Charge transfer with three strictly correlated electrons on 9 sites of a square lattice

A finite lattice model has three electrons, at most two per site. The sites are A (0,0), B (1,0), C (0,1), D (0,2), E (3,0), F (3,1), G (5,1), H (5,2), J (5,3):

  A B   E
  C     F   G
  D         H
            J

The Coulomb pair energy 36/r is rounded to w = 36, 25, 18, 16, 13, 12, 11, 10, 9, 8, 7, 7, 7, 6 at squared distances r² = 1, 2, 4, 5, 8, 9, 10, 13, 17, 20, 25, 26, 29, 34. A pair on one site has w = 70. For 0 ≤ x ≤ 0.5 the mean occupations are ρ = A 0.3, B 0.6 − x, C 0.1 + x, D 0.5 − x, E 0.4, F 0.5, G 0.3, H 0.3, J x. A plan is a mixture of configurations (lists of occupied sites) with these means, and V(x) is the least mean repulsion of any plan.

The pair energies are
   A  B  C  D  E  F  G  H  J
A 70 36 36 18 12 11  7  7  6
B    70 25 16 18 16  9  8  7
C       70 36 11 12  7  7  7
D          70 10 11  7  7  7
E             70 36 16 13 10
F                70 18 16 13
G                   70 36 18
H                      70 36
J                         70

Lower bounds. For a potential u on the sites, let c be the least of repulsion minus summed u over the 156 configurations. Averaging over a plan gives V(x) ≥ c + Σ u_i ρ_i(x), a line of slope u_C + u_J − u_B − u_D. Each u below is optimal at the stated x, and a configuration that attains c is in brackets.
1. At x = 0, u = (9, 16, 8, 7, 17, 18, 7, 4, 0) has c = 35 − 33 = 2 (AEG) and Σuρ = 35.7 − 15x, so V ≥ 37.7 − 15x.
2. At x = 0.5, u = (4, 10, 5, 0, 7, 10, 8, 5, 2) has c = 36 − 22 = 14 (AFG) and Σuρ = 19.4 − 3x, so V ≥ 33.4 − 3x.
3. Lines 1 and 2 cross at x ≈ 0.36, where u = (7, 13, 8, 7, 14, 17, 6, 3, 0) has c = 36 − 30 = 6 (AFG) and Σuρ = 31 − 12x, so V ≥ 37 − 12x.
4. Lines 1 and 3 cross at x ≈ 0.23, where u = (8, 14, 8, 7, 15, 17, 6, 3, 0) has c = 28 − 23 = 5 (AEJ) and Σuρ = 32.3 − 13x, so V ≥ 37.3 − 13x.

Upper bounds. At both ends, and wherever the highest line changes, a plan attains it:
x = 0: 0.4 BDF + 0.3 AEH + 0.1 BDG + 0.1 BFG + 0.1 CEG costs 0.4·43 + 0.3·32 + 0.1·32 + 0.1·43 + 0.1·34 = 37.7.
Lines 1 and 4, x = 0.4/2 = 0.2: 0.3 CEH + 0.2 AFG + 0.2 BDF + 0.1 AEJ + 0.1 BDG + 0.1 BFJ costs 0.3·31 + 0.2·36 + 0.2·43 + 0.1·28 + 0.1·32 + 0.1·36 = 34.7.
Lines 4 and 3, x = 0.3: 0.3 CEH + 0.2 AFJ + 0.1 AFG + 0.1 BDF + 0.1 BDG + 0.1 BFJ + 0.1 CEG costs 0.3·31 + 0.2·30 + 0.1·36 + 0.1·43 + 0.1·32 + 0.1·36 + 0.1·34 = 33.4.
Lines 3 and 2, x = 3.6/9 = 0.4: 0.3 AFJ + 0.3 CEH + 0.1 BDG + 0.1 BFJ + 0.1 CEG + 0.1 CFG costs 0.3·30 + 0.3·31 + 0.1·32 + 0.1·36 + 0.1·34 + 0.1·37 = 32.2.
x = 0.5: 0.3 AFJ + 0.3 CEH + 0.2 CFG + 0.1 BGJ + 0.1 CEJ costs 0.3·30 + 0.3·31 + 0.2·37 + 0.1·34 + 0.1·28 = 31.9.
Mixing neighbouring plans attains it in between, so V is exact throughout. Its greatest sag below its end-to-end chord is 0.86, and relative to that the largest gap was 44% with 2 lines and 7.8% with 3.

At a kink two potentials are optimal, so their difference stops a combination of counts n from fluctuating:
x | slope | in every optimal plan
0.2 | −15 → −13 | n(CDJ) − n(BE) = 0
0.3 | −13 → −12 | n(ABE) = 1
0.4 | −12 → −3 | 9n(GHJ) + 4n(ABC) = 13
For any bias b between −12 and −3, V(x) − bx is least at x = 0.4.